Raising a lower bound with T1 and T2 operators, a few at a time: one C–H σ bond and two lone pairs of dioxirane

Dioxirane (CH₂O₂, SMILES C1OO1, with its heavy atoms numbered from the left). Its heavy atoms lie in the yz plane. Bond lengths in Å: C–H5 1.09. We keep 6 electrons in 7 localized RHF/cc-pVDZ orbitals, and freeze the other 18. Filled in the mean field: 1 = sp(O2), 2 = σ(C–H5), 3 = px(O2). Empty: 4 = σ*(C–H5), 5 = outer p(O2), 6 = outer sp(O2), 7 = outer σ(C–H5). Outer orbitals lie beyond the valence shells.

Let a_p and b_p remove an up and a down electron from orbital p, and E_pq = a_p†a_q + b_p†b_q. Then H = Σ h_pq E_pq + ½ Σ (pq|rs) (E_pq E_rs − δ_qr E_ps) is defined by these rounded integrals, with h_pq = h_qp and (pq|rs) = (qp|rs) = (rs|pq). Any others are set to zero. That can drop small repulsion integrals, apart from their mean field, which we add to h. With that and the rounding, this H is only a model of the active space. Energies are in millihartree.
h11 = −3730, h22 = −2550, h33 = −3300, h44 = −1658, h55 = −1657, h66 = −1588, h77 = −1065, h12 = 7, h13 = −21, h16 = 562, h23 = −58, h24 = −176, h25 = 28, h26 = 15, h27 = 160, h34 = 94, h35 = 563, h37 = −64, h45 = −90, h46 = −18, h47 = 33, h56 = −32, h57 = −20, h67 = −16
(11|11) = 883, (11|22) = 254, (11|33) = 746, (11|44) = 260, (11|55) = 626, (11|66) = 728, (11|77) = 265, (22|22) = 720, (22|33) = 288, (22|44) = 644, (22|55) = 277, (22|66) = 242, (22|77) = 528, (33|33) = 795, (33|44) = 293, (33|55) = 648, (33|66) = 624, (33|77) = 286, (44|44) = 631, (44|55) = 279, (44|66) = 246, (44|77) = 483, (55|55) = 574, (55|66) = 552, (55|77) = 270, (66|66) = 645, (66|77) = 249, (77|77) = 445
(13|13) = 124, (15|15) = 40, (16|16) = 151, (24|24) = 154, (27|27) = 95, (35|35) = 148, (36|36) = 37, (37|37) = 11, (47|47) = 39, (56|56) = 79
(11|16) = −218, (11|24) = 37, (11|34) = −49, (11|35) = −201, (11|37) = −10, (11|45) = 36, (11|47) = 25, (11|57) = −23, (11|67) = −39, (22|13) = 10, (22|16) = −12, (22|23) = −10, (22|24) = 14, (22|25) = −28, (22|26) = −15, (22|27) = −160, (22|34) = 23, (22|37) = 26, (22|45) = −28, (22|46) = 11, (22|47) = 47, (22|56) = 13, (22|57) = 32, (22|67) = 19, (33|16) = −174, (33|23) = 10, (33|24) = 44, (33|34) = −46, (33|35) = −204, (33|37) = 15, (33|45) = 38, (33|47) = 27, (33|57) = −24, (33|67) = −27, (44|16) = −15, (44|25) = −22, (44|26) = −12, (44|27) = −115, (44|34) = 22, (44|35) = −10, (44|37) = 23, (44|45) = −26, (44|46) = 12, (44|47) = 38, (44|57) = 26, (44|67) = 15, (55|16) = −131, (55|24) = 38, (55|34) = −34, (55|35) = −144, (55|45) = 28, (55|47) = 22, (55|57) = −20, (55|67) = −22, (66|16) = −154, (66|24) = 31, (66|34) = −38, (66|35) = −145, (66|45) = 27, (66|47) = 21, (66|57) = −22, (66|67) = −33, (77|13) = 10, (77|16) = −17, (77|24) = −40, (77|25) = −13, (77|26) = −10, (77|27) = −103, (77|34) = 13, (77|35) = −13, (77|37) = 16, (77|45) = −13, (77|47) = 33, (77|56) = 12, (77|57) = 20, (77|67) = 12
(13|14) = −15, (13|15) = −43, (13|17) = −17, (13|36) = −28, (13|56) = 88, (14|56) = −11, (15|36) = 37, (15|56) = −23, (16|17) = −10, (16|34) = 18, (16|35) = 119, (16|45) = −17, (16|67) = 12, (17|56) = −14, (23|24) = 10, (24|25) = −11, (24|27) = 13, (25|27) = 12, (27|47) = −36, (34|35) = 23, (35|45) = −19, (35|67) = 11, (36|56) = −12

E₀ is the lowest energy of this finite-basis H for 6 electrons with total spin 0. ⟨H⟩ is linear in the moments γ_pq = ⟨E_pq⟩ and Γ(pq|rs) = ⟨E_pq E_rs⟩ − δ_qr γ_ps, the spin-free one- and two-electron reduced density matrices (RDMs). As H is real, we can take the state to be real, with γ_pq = γ_qp and Γ(pq|rs) = Γ(rs|pq) = Γ(qp|sr). Minimizing ⟨H⟩ over all values of the moments that meet a chosen set of necessary conditions is a semidefinite program, and gives a lower bound (the variational 2-RDM method, or bootstrap).

Our operators are the excitations E_pq, the triplet excitations M_pq = √6 b_p†a_q, the singlet pairs S_pq = b_q a_p + b_p a_q, the triplet pairs T_pq = √6 a_q a_p, the hole pairs S† and T†, and c_p = √2 a_p and c†. The square roots only clear fractions. Averaging a state over all directions of its spin leaves γ and Γ unchanged, so we always do so, for trial states too. Then γ and Γ determine the averages of our operators' products, through ⟨a_p†a_q⟩ = γ_pq/2, ⟨a_p†b_r†b_s a_q⟩ = [2Γ(pq|rs) + Γ(ps|rq)]/6 and ⟨a_p†a_r†a_s a_q⟩ = [Γ(pq|rs) − Γ(ps|rq)]/6, and the same with a and b exchanged.

The N-representability conditions that we impose are:
- Sum rules, two for the number of electrons and one for the total spin: Σ γ_pp = 6, Σ_r Γ(pq|rr) = 5γ_pq and Σ_r Γ(pr|rq) = −γ_pq.
- The square O†O has ⟨O†O⟩ ≥ 0 for every real combination O of the operators in a chosen basis, so that their moment matrix ⟨A†B⟩ is positive semidefinite. It has a block for each type of operator, and the constant 1 counts as type E. Complete blocks give the P (S, T), Q (S†, T†) and G (E, M) conditions.

For a cubic operator O, the three-body terms cancel in the anticommutator {O†, O} = O†O + OO†, which we take as its square. So ⟨{O†, O}⟩ ≥ 0 is one more condition on the same moments (Erdahl). Cubic operators in the basis get blocks of their own, with entries ⟨{A†, B}⟩. The blocks Ec and Ma hold the products E_pq c_r (spin 1/2) and M_pq a_r (spin 3/2), and if complete they give the T2 condition. Sc and Ta hold S_pq c_r (spin 1/2) and T_pq a_r (spin 3/2), and give T1. Not all are independent, as S_pq c_r + S_qr c_p + S_rp c_q = 0.

This H is small enough to diagonalize, so we do that first. To make a trial state, we take the main kets of the exact lowest state, and optimize and round their amplitudes. This trial state, which we don't normalize, gives an upper bound. In its kets, pq creates the singlet pair a_p†b_q† + a_q†b_p†, and pp creates a_p†b_p†.
ψ = 1000|11 22 33⟩ − 88|11 33 44⟩ − 52|11 22 55⟩ − 39|22 33 66⟩ − 35|11 33 77⟩ − 21|16 22 35⟩ + 14|13 22 56⟩ − 12|11 22 66⟩ − 11|22 33 55⟩ − 10|11 22 45⟩ − 6|16 22 34⟩ + 5|11 33 45⟩ − 5|11 33 57⟩ + 5|11 44 55⟩ + 4|11 33 47⟩ + 4|22 55 66⟩ + 3|11 22 35⟩ − 3|11 22 77⟩ − 3|11 23 44⟩ − 3|11 24 33⟩ + 3|33 44 66⟩ + 2|11 27 33⟩ + 2|11 55 77⟩ + 2|16 22 33⟩ + 2|16 35 44⟩ + 2|22 33 67⟩ − |11 22 44⟩ − |11 22 67⟩ − |11 23 55⟩ − |11 23 77⟩ + |11 25 33⟩ − |11 33 55⟩ − |11 33 67⟩ − |11 35 44⟩ + |11 44 66⟩ − |13 44 56⟩ + |16 22 45⟩ + |16 22 55⟩ + |16 35 77⟩ + |17 22 33⟩ − |17 22 35⟩ + |22 35 66⟩ + |22 45 66⟩ + |33 44 55⟩ + |33 66 77⟩
Its energy is U ≈ −11903.025, and its correlation energy, counted from its first ket, is 45. The orbitals hold 1.99, 1.98, 1.99, 0.02, 0.01, 0.01 and 0.00 electrons. By the gap we mean U minus the lower bound, and by a gain or loss a rise or fall of the lower bound. We also use E₀ to judge our progress and decide when to stop.

We start with every linear and quadratic operator in the basis. The bound is then −11904.163.

At each step we look for single operators or small groups that would rule out the current minimizer, and shortlist them, mainly by cheap estimates that use ψ. We try each candidate by solving again, and keep the one that raises the bound most per operator. Those that we show or work through are picked afterwards: the winner, and a sample that favours large gains and violations. Choices are made before rounding, and ties or very near ties are broken arbitrarily. Gains, losses and computed bounds follow from the rounded gaps, so a very small gain or loss shows as zero. Moments, matrix entries, weights and other diagnostics are each rounded from unrounded values, so they can disagree in the last digits, or show as zero when small. Numbers are computed in floating point unless they are called proved. Proved bounds are rounded outwards, and the windows between them come from the printed numbers, as do percentages. By the minimizer we mean the optimal moments, taken near their analytic centre if they aren't unique.

In tables, O combines the new operators, and perhaps some already in the basis, so that its square has a negative average at the minimizer.

Steps 1 to 5, showing only what we keep:
step | gap | add | O | ⟨{O†, O}⟩ | in ψ | gain
1 | 1.138 | T13a6 | T13a6 | −0.0014 | 0.00001 | 0.040
2 | 1.098 | S11c6, S15c3 | S15c3 + 0.9 S11c6 | −0.0033 | 0.0012 | 0.055
3 | 1.043 | T15a6 | T15a6 | −0.00065 | 0.000035 | 0.024
4 | 1.019 | S55c6 | S11c6 + 0.9 S15c3 + 0.01 S55c6 | −0.00070 | 0.0010 | 0.020
5 | 0.999 | S14c3 | S15c3 + 0.3 S11c6 + 0.1 S14c3 | −0.00020 | 0.00025 | 0.018

The dual solution is a certificate: it writes ⟨H⟩ as the bound plus nonnegative terms, such as weighted squares. A term's slack is its value in ψ, so the slacks add up to the gap and show where the bound, or ψ, falls short. In a tight certificate, an operator's square can therefore have a large weight only if the operator nearly annihilates ψ. A certificate's split into squares isn't unique, so squares that we quote in different places can come from different splits. If a square averages to −v at the minimizer, forcing it up to zero should raise the bound by about kv²/2, where k is its stiffness. A new operator often gains more than that, since it allows other squares too. One extra solve gives the stiffness of every square: 1/k = gᵀ(∇²Φ)⁻¹g, where g is the gradient of that average with respect to the independent moments, and Φ = −μ Σ log det is the interior-point solver's barrier, summed over the blocks and scalar inequalities, at the central path's point with μ = gap/200.

Step 6. The gap is 0.981. We try 48 candidates, and show 7.
Terms with most slack, taking at most one from each block: the square of E13 + 0.86 E65 − 0.21 E11 + 0.76 + … with weight 227 has 0.15; the square of M15 + 0.62 M13 + 0.58 M56 + 0.55 M36 + … with weight 31 has 0.06.
(a) The minimizer has Γ(44|66) = 0.005 (0.000 in ψ). For A = E44c2, B = E66c2 and C = E24c4,
⟨{A†, A}⟩ = 2γ44 + 2Γ(44|44) = 0.0633
⟨{A†, B}⟩ = 2Γ(44|66) = 0.0105, ⟨{B†, B}⟩ = 2γ66 + 2Γ(66|66) = 0.022
⟨{A†, C}⟩ = −2Γ(24|24) = 0.350, ⟨{B†, C}⟩ = 0, ⟨{C†, C}⟩ = γ22 − Γ(22|44) + Γ(44|44) = 2.00
So O = A − 0.4B − 0.18C has ⟨{O†, O}⟩ = −0.0028, against 0.0046 in ψ.
Adding E24c4, E44c2 and E66c2 would give the enlarged matrix the lowest eigenvalue −0.0026, whose eigenvector's square has stiffness 1300, which suggests a gain of 0.004. They gain 0.004, though none of them helps alone.
(b) The minimizer has γ55 = 0.01000 (0.00967 in ψ) and Γ(11|66) = 0.00411 (0.00442 in ψ). For A = S15c3, B = S11c6, C = S45c6 and D = S55c6,
⟨{A†, A}⟩ = 4 − 2γ11 − 2γ33 − 2γ55 + Γ(11|33) + 2Γ(11|55) + 2Γ(15|51) + Γ(33|55) = 0.00056
⟨{A†, B}⟩ = 2Γ(15|63) = −0.000901, ⟨{B†, B}⟩ = 8 − 8γ11 − 4γ66 + 4Γ(11|11) + 4Γ(11|66) = 0.00270
⟨{A†, C}⟩ = Γ(14|36) = 0.0174, ⟨{B†, C}⟩ = 4Γ(14|15) = 0.0306, ⟨{C†, C}⟩ = 4 − 2γ44 − 2γ55 − 2γ66 + 2Γ(44|55) + Γ(44|66) + 2Γ(45|54) + Γ(55|66) = 3.95
⟨{A†, D}⟩ = 2Γ(15|36) = 0.0176, ⟨{B†, D}⟩ = 4Γ(15|15) = −0.1093, ⟨{C†, D}⟩ = −4γ45 + 4Γ(45|55) + 2Γ(45|66) = 0.00, ⟨{D†, D}⟩ = 8 − 8γ55 − 4γ66 + 4Γ(55|55) + 4Γ(55|66) = 7.93
So O = A + 0.73B − 0.01C + 0.01D has ⟨{O†, O}⟩ = −0.00017, against 0.0010 in ψ.
Adding S45c6 would give eigenvalue −0.00025 and stiffness 440000, so we expect 0.014. It gains 0.022.
Gains from other candidates: M41a6 → 0.001; S13c5 → 0.003; S45c1 → 0.004; T12a5, T12a6 and T23a5 → 0.012; T34a5 and T34a6 → 0.008.
We keep S45c6, which takes three electrons from σ*(C–H5), outer p(O2) and outer sp(O2).

Step 7. The gap is 0.959. We try 48 candidates, and show 9.
The minimizer has Γ(33|44) = 0.025 (0.031 in ψ) and Γ(34|43) = −0.0122 (−0.0152 in ψ; coefficient 0 in ⟨H⟩). For A = T34a5 and B = T34a6,
⟨{A†, A}⟩ = 6 − 3γ33 − 3γ44 − 3γ55 + Γ(33|44) + Γ(33|55) − Γ(34|43) − Γ(35|53) + Γ(44|55) − Γ(45|54) = −0.0013
⟨{A†, B}⟩ = −3γ56 + Γ(33|56) − Γ(35|63) + Γ(44|56) − Γ(45|64) = 0.0050, ⟨{B†, B}⟩ = 6 − 3γ33 − 3γ44 − 3γ66 + Γ(33|44) + Γ(33|66) − Γ(34|43) − Γ(36|63) + Γ(44|66) − Γ(46|64) = 0.022
So O = A − 0.2B has ⟨{O†, O}⟩ = −0.0024, against 0.0030 in ψ.
Adding T34a5 and T34a6 would give eigenvalue −0.0024 and stiffness 1400, so we expect 0.004. They gain 0.007, and separately they gain 0.005 and 0.001.
Other candidates:
add | lowest eigenvector of the enlarged matrix | eigenvalue −v | eigenvector's square in ψ | k | kv²/2 | gain
E24c4, E44c2, E66c2 | 0.9 E44c2 − 0.4 E66c2 − 0.2 E24c4 | −0.0026 | 0.0041 | 1300 | 0.004 | 0.003
M41a6 | M41a6 | −0.0014 | 0.0020 | 1300 | 0.001 | 0.001
S11c7 | 0.7 S11c6 + 0.7 S15c3 − 0.2 S11c7 + 0.05 S14c3 + … | −0.00051 | 0.0016 | 31000 | 0.004 | 0.016
S33c6 | 0.8 S11c6 + 0.5 S15c3 − 0.2 S33c6 + 0.03 S14c3 + … | −0.00024 | 0.00028 | 59000 | 0.002 | 0.007
S35c1 | 0.7 S11c6 + 0.6 S15c3 − 0.2 S35c1 + 0.06 S14c3 + … | −0.00012 | 0.00025 | 180000 | 0.001 | 0.004
S36c1 | S36c1 + 0.03 S15c3 + … | −0.00043 | 0.00037 | 63000 | 0.006 | 0.009
S66c7 | 0.8 S15c3 + 0.6 S11c6 + 0.07 S14c3 + 0.004 S66c7 + … | −0.00011 | 0.00040 | 1200000 | 0.007 | 0.011
T34a5 | 0.9 T34a5 + 0.3 T13a6 + … | −0.0015 | 0.0019 | 1600 | 0.002 | 0.005
We keep S11c7, which takes three electrons from sp(O2) and outer σ(C–H5). Since S11c7 takes an electron from the nearly empty outer σ(C–H5), and its adjoint puts an electron into the nearly full sp(O2), both nearly annihilate ψ, and its square averages to only 0.023 there. The new certificate has S11c7 in the square of S15c3 + 0.57 S11c6 + 0.08 S14c3 − 0.08 S11c7 + …, with weight 95, and its cross terms with S11c7 supply −34 of the coefficient −78 of Γ(11|67) in ⟨H⟩.

Step 8. The gap is 0.943. We try 47 candidates, and show 6.
Gains from some candidates: M31a6, M41a6 and M65a6 → 0.007; S13c6, S36c1 and S46c1 → 0.033; S22c6, S33c7 and S77c6 → 0.004; S36c1 → 0.013; S66c7 → 0.002; T14a6 → 0.006.
A larger group can help where its members can't. So when progress is slow, we may also add many of a block's operators at once, and repeatedly drop those that the certificate needs least. Of the groups along the way that are small enough for one step (never over 14) and keep over 15% of the gain that the pruning starts with, we take the one that gains most per operator. Blocks that are hardly violated or lack fewer than four operators are left out. A dash means that the operators added gain too little to be worth pruning, or that pruning left no such group. In blocks Ec, Ma and Sc the pruning starts from only 64 of the missing operators.
block | lowest eigenvalue if complete | missing operators | gain from all | group left by pruning | its gain | per operator
Ec | −0.012 | 343 | 0.864 | E11c1, E11c2, E21c2, E22c1, E22c2, E24c4, E31c3, E33c1, E33c2, E44c2, E56c3, E61c6, E77c2 | 0.028 | 0.0022
Ma | −0.0048 | 147 | 0.622 | M11a6, M31a3, M31a5, M51a6, M61a5, M61a6 | 0.067 | 0.011
Sc | −0.010 | 141 | 0.654 | – | – | –
Ta | −0.0029 | 33 | 0.127 | T14a5, T14a6, T15a7, T24a5, T24a7, T25a7, T34a5, T34a6, T35a6, T36a7 | 0.075 | 0.0075
We keep S36c1, which takes three electrons from sp(O2), px(O2) and outer sp(O2).

Step 9. The gap is 0.930. We try 48 candidates, and show 8.
The minimizer has Γ(44|66) = 0.005 (0.000 in ψ). For A = M41a6, B = M31a6 and C = M65a6,
⟨{A†, A}⟩ = 3γ44 − 2Γ(11|44) + Γ(11|66) − Γ(14|41) − Γ(16|61) − 2Γ(44|66) − Γ(46|64) = −0.0011
⟨{A†, B}⟩ = 3γ34 − 2Γ(11|34) − Γ(13|41) − 2Γ(34|66) − Γ(36|64) = −0.0021, ⟨{B†, B}⟩ = 3γ33 − 2Γ(11|33) + Γ(11|66) − Γ(13|31) − Γ(16|61) − 2Γ(33|66) − Γ(36|63) = 0.002
⟨{A†, C}⟩ = −Γ(14|65) − 2Γ(15|64) = 0.0012, ⟨{B†, C}⟩ = −Γ(13|65) − 2Γ(15|63) = 0.004, ⟨{C†, C}⟩ = 3γ66 − Γ(55|66) − 2Γ(56|65) − 3Γ(66|66) = 0.005
So O = A + 0.7B − 0.4C has ⟨{O†, O}⟩ = −0.0055, against 0.0022 in ψ.
Adding M31a6, M41a6 and M65a6 would give eigenvalue −0.0031 and stiffness 2100, so we expect 0.010. They gain 0.013, and separately they gain 0.000, 0.000 and 0.000.
Other candidates:
add | eigenvector | −v | in ψ | k | kv²/2 | gain
E24c4, E44c2, E66c2 | 0.9 E44c2 − 0.4 E66c2 − 0.2 E24c4 | −0.0028 | 0.0042 | 1200 | 0.005 | 0.003
S11c4 | S36c1 + 0.1 S15c3 + 0.06 S11c6 + 0.03 S11c4 + … | −0.000068 | 0.00037 | 720000 | 0.002 | 0.003
S13c6 | S36c1 − 0.2 S13c6 − 0.04 S15c3 + … | −0.00025 | 0.00013 | 340000 | 0.011 | 0.013
S16c3 | S36c1 + 0.1 S16c3 − 0.03 S15c3 + … | −0.00019 | 0.00010 | 680000 | 0.012 | 0.013
S66c4 | S36c1 − 0.005 S66c4 + … | −0.00021 | 0.00034 | 620000 | 0.014 | 0.015
S66c7 | S11c7 + 0.1 S11c6 + 0.1 S15c3 + 0.04 S66c7 + … | −0.0032 | 0.011 | 540 | 0.003 | 0.003
T34a5 | 0.9 T34a5 + 0.3 T13a6 + … | −0.0013 | 0.0019 | 1500 | 0.001 | 0.004
We keep S66c4, which takes three electrons from σ*(C–H5) and outer sp(O2).

Step 10. The gap is 0.915. We try 48 candidates, and show 6.
The minimizer has Γ(44|66) = 0.006 (0.000 in ψ). For A = M41a6, B = M31a6 and C = M65a6,
⟨{A†, A}⟩ = 3γ44 − 2Γ(11|44) + Γ(11|66) − Γ(14|41) − Γ(16|61) − 2Γ(44|66) − Γ(46|64) = −0.0009
⟨{A†, B}⟩ = 3γ34 − 2Γ(11|34) − Γ(13|41) − 2Γ(34|66) − Γ(36|64) = −0.0022, ⟨{B†, B}⟩ = 3γ33 − 2Γ(11|33) + Γ(11|66) − Γ(13|31) − Γ(16|61) − 2Γ(33|66) − Γ(36|63) = 0.002
⟨{A†, C}⟩ = −Γ(14|65) − 2Γ(15|64) = 0.0011, ⟨{B†, C}⟩ = −Γ(13|65) − 2Γ(15|63) = 0.0037, ⟨{C†, C}⟩ = 3γ66 − Γ(55|66) − 2Γ(56|65) − 3Γ(66|66) = 0.005
So O = A + 0.8B − 0.5C has ⟨{O†, O}⟩ = −0.0060, against 0.0023 in ψ.
Adding M31a6, M41a6 and M65a6 would give eigenvalue −0.0031 and stiffness 2200, so we expect 0.011. They gain 0.020, and separately they gain 0.000, 0.000 and 0.000.
Other candidates:
add | eigenvector | −v | in ψ | k | kv²/2 | gain
E24c4, E44c2, E66c2 | 0.9 E44c2 − 0.4 E66c2 − 0.2 E24c4 | −0.0031 | 0.0043 | 1200 | 0.006 | 0.003
S33c5 | S36c1 + 0.2 S33c5 − 0.06 S15c3 + … | −0.00029 | 0.00021 | 430000 | 0.018 | 0.024
S46c1 | S36c1 − 0.3 S46c1 − 0.03 S11c6 − 0.03 S15c3 + … | −0.00066 | 0.00063 | 14000 | 0.003 | 0.006
S66c7 | S11c7 + 0.1 S11c6 + 0.1 S15c3 + 0.04 S66c7 + … | −0.0033 | 0.011 | 540 | 0.003 | 0.005
T34a5 | 0.9 T34a5 + 0.3 T13a6 − 0.03 T15a6 | −0.0012 | 0.0019 | 1500 | 0.001 | 0.003
We keep S33c5, which takes three electrons from px(O2) and outer p(O2). Since S33c5 takes an electron from the nearly empty outer p(O2), and its adjoint puts an electron into the nearly full px(O2), both nearly annihilate ψ, and its square averages to only 0.0034 there. The new certificate has S33c5 in the square of S36c1 + 0.19 S33c5 − 0.07 S15c3 + …, with weight 118, and its cross terms with S33c5 supply −6.4 of the coefficient −42 of γ13 in ⟨H⟩.

Step 11. The gap is 0.891. We try 48 candidates, and show 7.
Slack in each block or other part of the certificate, leaving out any that rounds to zero: E 0.40, M 0.16, S 0.06, S† 0.11, T 0.07, Sc 0.09.
(a) The minimizer has Γ(44|66) = 0.006 (0.000 in ψ). For A = M41a6, B = M31a6 and C = M65a6,
⟨{A†, A}⟩ = 3γ44 − 2Γ(11|44) + Γ(11|66) − Γ(14|41) − Γ(16|61) − 2Γ(44|66) − Γ(46|64) = −0.0012
⟨{A†, B}⟩ = 3γ34 − 2Γ(11|34) − Γ(13|41) − 2Γ(34|66) − Γ(36|64) = −0.0020, ⟨{B†, B}⟩ = 3γ33 − 2Γ(11|33) + Γ(11|66) − Γ(13|31) − Γ(16|61) − 2Γ(33|66) − Γ(36|63) = 0.002
⟨{A†, C}⟩ = −Γ(14|65) − 2Γ(15|64) = 0.0008, ⟨{B†, C}⟩ = −Γ(13|65) − 2Γ(15|63) = 0.003, ⟨{C†, C}⟩ = 3γ66 − Γ(55|66) − 2Γ(56|65) − 3Γ(66|66) = 0.005
So O = A + 0.7B − 0.4C has ⟨{O†, O}⟩ = −0.0045, against 0.0022 in ψ.
Adding M31a6, M41a6 and M65a6 would give eigenvalue −0.0030 and stiffness 2100, so we expect 0.009. They gain 0.016, and separately they gain 0.000, 0.001 and 0.000.
(b) The minimizer has Γ(13|13) = 0.0024 (0.0021 in ψ; coefficient 124 in ⟨H⟩, counting every term with this moment). For A = S11c6, B = S33c6, C = S11c7 and D = S45c6,
⟨{A†, A}⟩ = 8 − 8γ11 − 4γ66 + 4Γ(11|11) + 4Γ(11|66) = 0.00272
⟨{A†, B}⟩ = 4Γ(13|13) = 0.00969, ⟨{B†, B}⟩ = 8 − 8γ33 − 4γ66 + 4Γ(33|33) + 4Γ(33|66) = 0.0352
⟨{A†, C}⟩ = −4γ67 + 4Γ(11|67) = 0.0014, ⟨{B†, C}⟩ = 0, ⟨{C†, C}⟩ = 8 − 8γ11 − 4γ77 + 4Γ(11|11) + 4Γ(11|77) = 0.010
⟨{A†, D}⟩ = 4Γ(14|15) = 0.010, ⟨{B†, D}⟩ = 4Γ(34|35) = −0.096, ⟨{C†, D}⟩ = 0, ⟨{D†, D}⟩ = 4 − 2γ44 − 2γ55 − 2γ66 + 2Γ(44|55) + Γ(44|66) + 2Γ(45|54) + Γ(55|66) = 3.95
So O = A − 0.3B − 0.1C − 0.01D has ⟨{O†, O}⟩ = −0.00049, against 0.00035 in ψ.
Adding S33c6 would give eigenvalue −0.00066 and stiffness 50000, so we expect 0.011. It gains 0.024.
Gains from other candidates: E24c4, E44c2 and E66c2 → 0.004; M31a6, M41a5 and M41a6 → 0.005; S37c6 → 0.004; S66c7 → 0.004; T34a5 → 0.003.
We keep S33c6, which takes three electrons from px(O2) and outer sp(O2). The new certificate has S33c6 in the square of S15c3 + 0.64 S11c6 + 0.13 S36c1 − 0.09 S33c6 + …, with weight 153, and its cross terms with S33c6 supply 54 of the coefficient 238 of Γ(16|53) in ⟨H⟩.

Step 12. The gap is 0.867. We try 31 candidates, and show 10.
add | eigenvector | −v | in ψ | k | kv²/2 | gain
M31a6, M41a6, M65a6 | 0.8 M41a6 + 0.6 M31a6 − 0.3 M65a6 | −0.0029 | 0.0013 | 2100 | 0.009 | 0.012
S11c5 | S36c1 − 0.1 S15c3 + 0.08 S33c5 + 0.06 S11c5 + … | −0.000053 | 0.00013 | 1300000 | 0.002 | 0.005
S13c5 | 0.7 S13c5 + 0.6 S33c6 − 0.3 S11c6 + 0.09 S11c7 + … | −0.00052 | 0.00042 | 130000 | 0.018 | 0.032
S33c4 | 0.9 S36c1 + 0.3 S33c5 − 0.1 S15c3 + 0.05 S33c4 + … | −0.00010 | 0.00021 | 670000 | 0.003 | 0.006
S35c1 | 0.8 S35c1 − 0.6 S33c6 + 0.2 S11c6 − 0.08 S11c7 + … | −0.00052 | 0.00038 | 160000 | 0.022 | 0.032
S46c1 | 0.9 S36c1 − 0.3 S46c1 + 0.2 S33c5 − 0.04 S11c6 + … | −0.00050 | 0.00046 | 16000 | 0.002 | 0.005
S66c7 | S11c7 + 0.2 S11c6 − 0.08 S33c6 + 0.04 S66c7 + … | −0.0030 | 0.011 | 540 | 0.002 | 0.005
S77c6 | 0.8 S11c6 + 0.6 S15c3 − 0.2 S33c6 − 0.004 S77c6 + … | −0.000074 | 0.00042 | 450000 | 0.001 | 0.006
T34a5 | 0.9 T34a5 + 0.3 T15a6 + 0.2 T13a6 | −0.0015 | 0.0018 | 1600 | 0.002 | 0.004
T34a5, T34a6 | T34a5 − 0.2 T34a6 + 0.2 T15a6 + 0.1 T13a6 | −0.0024 | 0.0028 | 1400 | 0.004 | 0.006
We keep S13c5, which takes three electrons from sp(O2), px(O2) and outer p(O2).

Step 13. The gap is 0.835. We try 30 candidates, and show 9.
add | eigenvector | −v | in ψ | k | kv²/2 | gain
M31a6, M41a6, M65a6 | 0.8 M41a6 + 0.5 M31a6 − 0.2 M65a6 | −0.0029 | 0.0014 | 2100 | 0.009 | 0.010
M41a6 | M41a6 | −0.0015 | 0.0020 | 1400 | 0.002 | 0.001
S11c5 | S36c1 − 0.08 S15c3 + 0.06 S11c5 − 0.06 S11c6 + … | −0.000076 | 0.00010 | 1400000 | 0.004 | 0.007
S13c7 | 0.6 S13c5 + 0.5 S33c6 + 0.5 S36c1 − 0.08 S13c7 + … | −0.000061 | 0.00030 | 1100000 | 0.002 | 0.005
S17c5 | 0.7 S13c5 + 0.5 S33c6 − 0.4 S11c6 − 0.1 S17c5 + … | −0.00014 | 0.00051 | 190000 | 0.002 | 0.005
S67c1 | 0.9 S36c1 − 0.3 S67c1 + 0.1 S33c5 + 0.09 S11c6 + … | −0.00045 | 0.00064 | 18000 | 0.002 | 0.004
S77c6 | 0.6 S13c5 + 0.6 S33c6 − 0.5 S11c6 + 0.007 S77c6 + … | −0.00034 | 0.00057 | 350000 | 0.020 | 0.033
T12a6 | 0.8 T12a6 − 0.5 T13a6 − 0.2 T15a6 | −0.0015 | 0.0014 | 2400 | 0.003 | 0.004
T34a5 | 0.9 T34a5 + 0.2 T15a6 + 0.2 T13a6 | −0.0019 | 0.0019 | 1800 | 0.003 | 0.005
We keep S77c6, which takes three electrons from outer sp(O2) and outer σ(C–H5).

Step 14. The gap is 0.802. We try 48 candidates, and show 9.
add | eigenvector | −v | in ψ | k | kv²/2 | gain
E24c4, E44c2, E66c2 | 0.9 E44c2 − 0.4 E66c2 − 0.2 E24c4 | −0.0025 | 0.0041 | 1200 | 0.004 | 0.003
M31a6, M41a5, M41a6 | 0.9 M41a6 + 0.4 M31a6 + 0.2 M41a5 | −0.0028 | 0.0025 | 1800 | 0.007 | 0.005
S13c4 | 0.7 S13c5 + 0.5 S33c6 − 0.4 S36c1 + 0.07 S13c4 + … | −0.000094 | 0.00025 | 1300000 | 0.006 | 0.011
S17c3 | 0.6 S15c3 − 0.6 S36c1 + 0.4 S11c6 − 0.1 S17c3 + … | −0.000088 | 0.00024 | 550000 | 0.002 | 0.005
S17c5 | 0.7 S13c5 + 0.5 S33c6 − 0.4 S11c6 − 0.1 S17c5 + … | −0.00014 | 0.00055 | 190000 | 0.002 | 0.006
S17c6, S37c5, S67c1 | 0.7 S36c1 + 0.5 S17c6 − 0.4 S67c1 + 0.2 S37c5 + … | −0.0014 | 0.00078 | 6200 | 0.006 | 0.009
S34c1 | 0.7 S13c5 + 0.5 S33c6 − 0.4 S36c1 − 0.07 S34c1 + … | −0.000094 | 0.00025 | 1300000 | 0.006 | 0.011
S37c6 | 0.8 S11c6 − 0.5 S33c6 − 0.4 S13c5 − 0.2 S37c6 + … | −0.00062 | 0.00095 | 18000 | 0.003 | 0.010
T34a5 | 0.9 T34a5 + 0.2 T15a6 + 0.2 T13a6 | −0.0019 | 0.0019 | 1900 | 0.003 | 0.007
We keep S13c4, which takes three electrons from sp(O2), px(O2) and σ*(C–H5).

At steps 1 and 3 we also tried adding many operators at once and pruning them, but got no better small group. With 15 operators added, the bound is −11903.816 and the gap is 0.791. We stop here, after trying two more steps and undoing them, because they gain little per operator. The first one's best candidate, S37c6, would gain only 0.010. Adding many operators at once and pruning them gives no better small group.

To judge what completing one block would gain, we can add up kv²/2 over the negative eigenvectors that it would have at the last minimizer:
block | lowest eigenvalue | Σ kv²/2 | gain
Ma | −0.0048 | 0.55 | 0.481
Sc | −0.0086 | 0.34 | 0.502
Ta | −0.0033 | 0.080 | 0.118
Completing every cubic block would leave a gap of 0.077.

To see which of the first 13 choices still matter, we take each out of the final basis in turn:
operators | gain when added | loss if removed now
T13a6 | 0.040 | 0.000
S11c6, S15c3 | 0.055 | 0.251
T15a6 | 0.024 | 0.073
S55c6 | 0.020 | 0.045
S14c3 | 0.018 | 0.058
S45c6 | 0.022 | 0.112
S11c7 | 0.016 | 0.037
S36c1 | 0.013 | 0.053
S66c4 | 0.015 | 0.019
S33c5 | 0.024 | 0.015
S33c6 | 0.024 | 0.082
S13c5 | 0.032 | 0.068
S77c6 | 0.033 | 0.036

The sum-of-squares certificate for the conditions that we chose, rounded to rational numbers and verified in exact arithmetic, proves E₀ ≥ −11903.817. These are some of its main squares:
weight | operator | slack
701 | E16 + 0.39 E35 − 0.17 E11 + 0.62 + … | 0.08
307 | E35 − 0.27 E11 − 0.27 E33 + 1.03 + … | 0.05
164 | S22† + 0.09 S44† + 0.04 S77† + 0.03 S23† + … | 0.04
153 | E66 + 0.98 E11 + 0.79 E55 − 3.35 + … | 0.04
213 | S15c3 + 0.46 S11c6 + 0.31 S13c5 + 0.18 S33c6 + … | 0.04
90 | S13c5 + 0.77 S33c6 − 0.44 S11c6 + 0.11 S11c7 + … | 0.05
To see why S22† and S44† go together, note that S22†|11 33 44⟩ = S44†|11 22 33⟩. These kets have amplitudes −88 and 1000 in ψ, so they cancel in S22† + 0.088 S44†. Its square averages to 0.0054 in ψ, against 0.036 for S22† alone.
The sum E11 + E66 counts the electrons in sp(O2) and outer sp(O2) together, and that number fluctuates much less than its parts: its variance is 0.0011 in ψ, against 0.010 for E66 alone.

With the trial state, we have proved −11903.817 ≤ E₀ ≤ −11903.024, a window of 0.793, or 1.8% of ψ's correlation energy. Our earlier diagonalization gave E₀ ≈ −11903.087, so the lower bound is off by 0.730 and the upper by 0.063.